Exactly solvable pieces for the spin-1/2 Heisenberg model on the triangular kagome lattice with centred dodecagons, J = (1/3, 1, 1/2, 1/2)

Spins 1/2 sit on the infinite triangular kagome lattice with centred dodecagons. Its 2D cell has ten sites (A, B1 to B3, C1 to C6), and C4(−1,1) is C4 shifted by (−1,1) cells. Each cell's 30 bonds form four symmetry classes:
class 1, J₁ = 1/3: B1–C1, B1–C2, B1–C3, B1–C4, B2–C1, B2–C4(−1,1), B2–C5, B2–C6(−1,1), B3–C2(0,−1), B3–C3, B3–C5(0,−1), B3–C6 (making a connected net)
class 2, J₂ = 1: C1–C2, C1–C5, C2–C5, C3–C4, C3–C6, C4–C6 (making triangles)
class 3, J₃ = 1/2: A–B1, A–B1(−1,0), A–B2, A–B2(0,−1), A–B3, A–B3(−1,1) (spokes, making a connected net)
class 4, J₄ = 1/2: A–C1, A–C2(−1,0), A–C3, A–C4(−1,0), A–C5(0,−1), A–C6(−1,1) (spokes, making six-arm stars)
H = Σ J Sᵢ·Sⱼ counts each bond once, with ħ = 1. Bound the ground-state energy per site, e.

Decimal bounds are rounded outwards (lower ones down, upper ones up). Gaps and percentages come from the printed numbers.

Let cₖ be the mean of ⟨S·S⟩ over class k. The classes have 6/5, 3/5, 3/5 and 3/5 bonds per site, so e = (2/5)c₁ + (3/5)c₂ + (3/10)c₃ + (3/10)c₄. An operator inequality on a small piece, averaged over its symmetry copies, constrains c₁, c₂, c₃ and c₄ in any state. Minimizing e under such constraints gives a lower bound. A piece's sites are numbered as listed, and a sum of spins shares its letter with its quantum number.

Single bonds allow −3/4 ≤ c₁, c₂, c₃, c₄ ≤ 1/4, so e ≥ −6/5, with the optimum c = (−3/4, −3/4, −3/4, −3/4).

Stars.
(a) On the four-arm star {C1, A, B1, C2, C5}, K = S₂+S₃+S₄+S₅ and T = S₁+K give S₁·K = (1/2)T(T+1) − (1/2)K(K+1) − 3/8, with minimum −3/2 at (K, T) = (2, 3/2) (next −1 at (1, 1/2), then 0 at (0, 1/2)). Its bonds 1–3 (class 1), 1–4, 1–5 (class 2) and 1–2 (class 4) give c₁ + 2c₂ + c₄ ≥ −3/2, which the last optimum's −3 violates.
(b) On the five-arm star {C1, A, B1, B2, C2, C5}, K = S₂+…+S₆ and T = S₁+K give S₁·K = (1/2)T(T+1) − (1/2)K(K+1) − 3/8, with minimum −7/4 at (K, T) = (5/2, 2) (next −5/4 at (3/2, 1), then −3/4 at (1/2, 0)). Its bonds 1–3, 1–4 (class 1), 1–5, 1–6 (class 2) and 1–2 (class 4) give 2c₁ + 2c₂ + c₄ ≥ −7/4, which the last optimum's −15/4 violates.
(c) On the six-arm star {A, B1, B2, B3, B1(−1,0), B2(0,−1), B3(−1,1)}, K = S₂+…+S₇ and T = S₁+K give S₁·K = (1/2)T(T+1) − (1/2)K(K+1) − 3/8, with minimum −2 at (K, T) = (3, 5/2) (next −3/2 at (2, 3/2), then −1 at (1, 1/2)). Its six bonds of class 3 give 6c₃ ≥ −2, which the last optimum's −9/2 violates.
By (a), (b) and (c), e = (1/5)(c₁ + 2c₂ + c₄) + (1/10)(2c₁ + 2c₂ + c₄) + (1/20)(6c₃) ≥ −3/10 − 7/40 − 1/10 = −23/40, now at c = (−1/4, −1/2, −1/3, −1/4).

Simplices.
(d) On the triangle {B1, C1, C2}, T = S₁+S₂+S₃ gives S₁·S₂ + S₁·S₃ + S₂·S₃ = (1/2)T(T+1) − 9/8, with minimum −3/4 at T = 1/2 (next 3/4 at 3/2). Its bonds 1–2, 1–3 (class 1) and 2–3 (class 2) give 2c₁ + c₂ ≥ −3/4, which the last optimum's −1 violates.
(e) The triangle {A, B2, C1} has the levels of (d). Its bonds 2–3 (class 1), 1–2 (class 3) and 1–3 (class 4) give c₁ + c₃ + c₄ ≥ −3/4, which the last optimum's −5/6 violates.
(f) The triangle {C1, C2, C5} has the levels of (d). Its three bonds of class 2 give 3c₂ ≥ −3/4, which the last optimum's −3/2 violates.
By (d), (e) and (f), e = (1/20)(2c₁ + c₂) + (3/10)(c₁ + c₃ + c₄) + (11/60)(3c₂) ≥ −3/80 − 9/40 − 11/80 = −2/5, now at c = (−1/4, −1/4, −1/3, −1/6).

Complete multipartite pieces gain nothing, as c = (−1/4, −1/4, −1/3, −1/6) still satisfies all 4 inequalities kept for these pieces, which aren't listed here.

Pieces with weighted inner bonds.
(g) On the bow tie {A, B1, C3, B2, C1}, K = S₂+S₃, L = S₄+S₅, M = K+L and T = S₁+M give 2S₁·M + S₄·S₅ + S₂·S₃ = T(T+1) − M(M+1) + (1/2)L(L+1) + (1/2)K(K+1) − 9/4, with minimum −5/2 at (K, L, M, T) = (0, 1, 1, 1/2) and (1, 1, 2, 3/2) (next −3/2 at (0, 0, 0, 1/2) and (1, 1, 1, 1/2)), up to swapping like groups of sites. Its bonds 2–3, 4–5 (class 1), 1–2, 1–4 (class 3) and 1–3, 1–5 (class 4), counted with their weights, give 2c₁ + 4c₃ + 4c₄ ≥ −5/2, which the last optimum's −5/2 just meets.
(h) On the three-triangle windmill {B1, A, C3, C1, C2, C4, A(1,0)}, K = S₂+S₃, L = S₄+S₅, M = S₆+S₇, N = K+L+M and T = S₁+N give 2S₁·N + S₆·S₇ + S₄·S₅ + S₂·S₃ = T(T+1) − N(N+1) + (1/2)M(M+1) + (1/2)L(L+1) + (1/2)K(K+1) − 3, with minimum −13/4 at (K, L, M, N, T) = (0, 0, 1, 1, 1/2), (0, 1, 1, 2, 3/2) and (1, 1, 1, 3, 5/2) (next −9/4), up to swapping like groups of sites. Its bonds 1–3, 1–4, 1–5, 1–6 (class 1), 4–5 (class 2), 1–2, 1–7 (class 3) and 2–3, 6–7 (class 4), counted with their weights, give 8c₁ + c₂ + 4c₃ + 2c₄ ≥ −13/4, which the last optimum's −47/12 violates.
The new optimum also rests on a piece of an earlier kind.
(i) The six-arm star {A, C1, C3, C2(−1,0), C4(−1,0), C5(0,−1), C6(−1,1)} has the levels of (c). Its six bonds of class 4 give 6c₄ ≥ −2, which the last optimum's −1 satisfies.
By (i), (f), (g) and (h), e = (1/72)(6c₄) + (67/360)(3c₂) + (1/30)(2c₁ + 4c₃ + 4c₄) + (1/24)(8c₁ + c₂ + 4c₃ + 2c₄) ≥ −1/36 − 67/480 − 1/12 − 13/96 = −139/360, now at c = (−7/36, −1/4, −7/36, −1/3).

Trial states give upper bounds.
Point the spins in a plane, with A at 0°, B1 at 90°, B2 at 120°, B3 at 165°, C1 at 255°, C2 at 150°, C3 at 210°, C4 at 75°, C5 at 15°, C6 at 315°, and turn them by 285° and 225° per cell along the two axes. Then c₁ = (1/24)cos 15° + (1/48)cos 45° + (1/48)cos 60° + (1/24)cos 105° + (1/24)cos 120° + (1/24)cos 135° + (1/48)cos 150° + (1/48)cos 165°, c₂ = (1/12)cos 105° + (1/12)cos 120° + (1/12)cos 135°, c₃ = (1/24)cos 90° + (1/12)cos 105° + (1/24)cos 120° + (1/12)cos 165° and c₄ = (1/12)cos 105° + (1/24)cos 135° + (1/8)cos 150°, so e ≤ −0.1714.
Put B1, B3, C1, C4, C5 and C6 down and A, B2, C2 and C3 up in every cell. Then 8 of 12, 4 of 6, 4 of 6 and 4 of 6 bonds are antiparallel, so c = (−1/12, −1/12, −1/12, −1/12) and e ≤ −2/15 < −0.1333.
On each antiparallel bond of class 2, 3 or 4, with i up and j down, now apply exp(−2iθ SˣᵢSʸⱼ), and write s = sin θ, u = cos θ. These gates commute, and a partner of spin S shortens a site's mean spin by u^(2S). Summing 2S over a site's partners gives m = 8 (A), 2 (B1, B3, C1, C2, C3, C4, C5, C6) and 0 (B2). With g = uᵐ⁻¹, a gated bond's ⟨S·S⟩ is multiplied by gᵢgⱼ + s(gᵢ + gⱼ), and any other's by u^(2S) for each partner that its ends don't share:
  c₁ = −(1/12)u⁴
  c₂ = −(1/12)u² − (1/3)su
  c₃ = −(1/12)u⁸ − (1/6)su − (1/6)su⁷
  c₄ = −(1/6)u⁸ + (1/12)u¹⁰ − (1/6)su − (1/6)su⁷
At s = 0.43, c ≈ (−0.05537, −0.19733, −0.13653, −0.14333) and e ≤ −0.2245.
Or isolate the braced square {A, C1, B1, B2}, the bond {B3, C3} and the bonds {C2, C5} and {C4, C6}, repeated in every cell. Rotation-averaged ground states make all other bonds vanish. On {A, C1, B1, B2}, K = S₃+S₄, L = S₂+K and T = S₁+L give (1/2)S₁·L + (1/3)S₂·K = (1/4)T(T+1) − (1/12)L(L+1) − (1/6)K(K+1) − 5/16, with minimum −17/24 at (K, L, T) = (1, 1/2, 0). So e ≤ (−17/24 − 1/4 − 2 × 3/4)/10 = −59/240 < −0.2458.

Each row keeps the pieces above it, except in the last column. Gaps run from the exact fractions above to the −59/240 of the product of pieces, relative to its magnitude.
pieces added | inequalities kept for these pieces (the strongest for each left side) | e ≥ | gap | e ≥ from these and single bonds
single bonds | 8 | −1.2000 | 388% | −1.2000
stars | 24 | −0.5750 | 134% | −0.5750
simplices | 3 | −0.4000 | 63% | −0.4000
complete multipartite pieces | 4 | −0.4000 | 63% | −0.8500
pieces with weighted inner bonds | 114 | −0.3862 | 57% | −0.3896
The last column also rests on:
  c₁ + c₂ + c₃ + c₄ ≥ −2, from equal weights on the square {A, C2, B1, C1} (opposite corners first)
  2c₁ + 2c₂ ≥ −2, from equal weights on the square {B1, C5, C1, C2} (opposite corners first)
  c₁ + 3c₂ + c₃ + c₄ ≥ −3/2, from weights 1 (1–2, 1–3, 1–4, 1–5, 2–3, 4–5) on the bow tie {C1, A, B1, C2, C5}
  2c₁ + 5c₂ + c₃ + 2c₄ ≥ −5/2, from weights 2 (1–2, 1–3, 1–4, 1–5) and 1 (2–3, 4–5) on the bow tie {C1, A, B1, C2, C5}
  for complete multipartite pieces, e = (1/5)c₂ + (3/10)(c₁ + c₂ + c₃ + c₄) + (1/20)(2c₁ + 2c₂) ≥ −3/20 − 3/5 − 1/10 = −17/20
  for pieces with weighted inner bonds, e = (53/430)(c₁ + 3c₂ + c₃ + c₄) + (11/860)(2c₁ + 4c₃ + 4c₄) + (9/215)(2c₁ + 5c₂ + c₃ + 2c₄) + (9/430)(8c₁ + c₂ + 4c₃ + 2c₄) ≥ −159/860 − 11/344 − 9/86 − 117/1720 = −67/172
Of the inequalities kept in all rows together, 132 aren't printed above, as no bound in the table needs them.

So −0.3862 ≤ e ≤ −0.2458. With e ≤ −59/240, single bonds and the lettered inequalities force c₁ ≥ −0.354; −0.250 ≤ c₂ ≤ 0.002; c₃ ≥ −0.334; c₄ ≥ −0.334.

Varying J₄ alone also uses:
  8c₁ + 2c₂ + 4c₃ ≥ −7/2, from weights 2 (1–2, 1–3, 1–4, 1–5, 1–6, 1–7) and 1 (4–5, 6–7) on the 7-site piece {B1, A, A(1,0), C1, C2, C3, C4}
The bound is then a broken line:
J₄ | optimal c | e ≥
0 to 1/6 | (−5/24, −1/4, −1/3, 0) | −1/3
1/6 to 13/36 | (−13/84, −1/4, −1/3, −3/14) | −131/420 − (9/70)J₄
13/36 to 2 | (−7/36, −1/4, −7/36, −1/3) | −103/360 − (1/5)J₄